Relaxation rate of a birth–death process with stimulated and spontaneous emission

A count n = 0, 1, 2, … rises by one at rate b(n) = 0.5n/(n + 3) + 2(n + 1) (saturating self-activation + stimulated and spontaneous emission) and falls by one at rate d(n) = 0.5 min(n, 3) + 4 max(n − 3, 0) (service + impatience). Bound the generator's gap Δ, with no cut-off on n.

Bounds are rounded outwards (lower ones down, upper ones up), and the constant B in Hardy's inequality is rounded up. Percentages come from the printed bounds.

For any observable f, the differences f(n+1) − f(n) decay under a tridiagonal matrix whose row n is −d(n), a(n) = b(n) + d(n+1), −b(n+1). Constants drop out, so its lowest level is Δ. A positive trial vector with successive ratios v(n) gives Chen's Barta-type bound Δ ≥ inf κ(n), κ = a(n) − d(n)/v(n−1) − b(n+1)v(n).
With v = 1, κ = (4n² + 28n + 45)/[2(n + 3)(n + 4)] for n ≥ 3, and runs −1.625, −1.575, −1.55, 55/28, 1.97, 95/48, …. Its least value is at n = 0, and gives no bound.

From π(n+1)/π(n) = b(n)/d(n+1), the equilibrium π runs 0.0015, 0.0059, 0.024, 0.10, 0.15, 0.16, 0.15, 0.12, 0.092, 0.066, 0.046, 0.031, 0.020, 0.013, 0.0079, 0.0049, 0.0029, …, with median 6. Hardy's inequality gives Δ ≥ 1/(4B), where B is the largest product of a tail's probability and the resistance Σ1/(πb) between it and the median. From the unrounded π, the largest on each side are 0.001464 × 391.8 for n ≤ 0 and 0.1954 × 1.567 for n ≥ 9. So Δ ≥ 1/(4 × 0.574) ≥ 0.435.

To force κ ≥ x, take p(n) = b(n+1)v(n) from the pivots p(n) = a(n) − x − b(n)d(n)/p(n−1):
n | b | d | a | p at x = 1.49, rounded down | at 1.51, up
0 | 2 | 0 | 2.5 | 1.01 | 0.99
1 | 4.125 | 0.5 | 5.125 | 1.592 | 1.532
2 | 6.2 | 1 | 7.7 | 2.315 | 2.144
3 | 8.25 | 1.5 | 13.75 | 6.914 | 6.469
4 | 72/7 | 5.5 | 277/14 | 10.11 | 9.531
5 | 12.3125 | 9.5 | 25.8125 | 12.75 | 12.04
6 | 43/3 | 13.5 | 191/6 | 15.16 | 14.26
7 | 16.35 | 17.5 | 37.85 | 17.48 | 16.28
8 | 202/11 | 21.5 | 965/22 | 19.78 | 18.11
9 | 20.375 | 25.5 | 49.875 | 22.11 | 19.68
10 | 291/13 | 29.5 | 1453/26 | 24.52 | 20.83
11 | 683/28 | 33.5 | 1733/28 | – | 21.16
12 | 26.4 | 37.5 | 67.9 | – | 19.61
13 | 28.40625 | 41.5 | 73.90625 | – | 12.29
14 | 517/17 | 45.5 | 2717/34 | – | −34.18
As p(10) ≥ b(11), continue with v = 1. Then κ(11 + j) − 1.49 ≥ (51j² + 1479j + 10560)/[100(j + 14)(j + 15)] ≥ 0, so Δ ≥ 1.49. The pivot −34.18 shows that a finite block has a level at or below 1.51, so Δ ≤ 1.51.

The same two tests, with x optimized:
pivots kept | tail v | Δ ≥ | Δ ≤ | width over the best upper bound | seconds
4 | 1 | 0.866 | 1.61 | 50% | 0.07
8 | 1 | 1.465 | 1.546 | 5.4% | 0.06
12 | 1 | 1.4949 | 1.520 | 1.7% | 0.06
17 | 1 | 1.49881 | 1.5034 | 0.31% | 0.07
21 | 1 | 1.49909 | 1.49991 | 0.055% | 0.07
25 | 1 | 1.49912 | 1.49925 | 0.0087% | 0.06
29 | 1 | 1.49912 | 1.49915 | 0.0020% | 0.06

So 1.49912 ≤ Δ ≤ 1.49915, a width of 0.0020% of the upper bound. Hardy reaches 29% of that bound. The test function n has ⟨b⟩/Var n ≈ 15.01/7.913, about 1.27 times that bound (uncertified).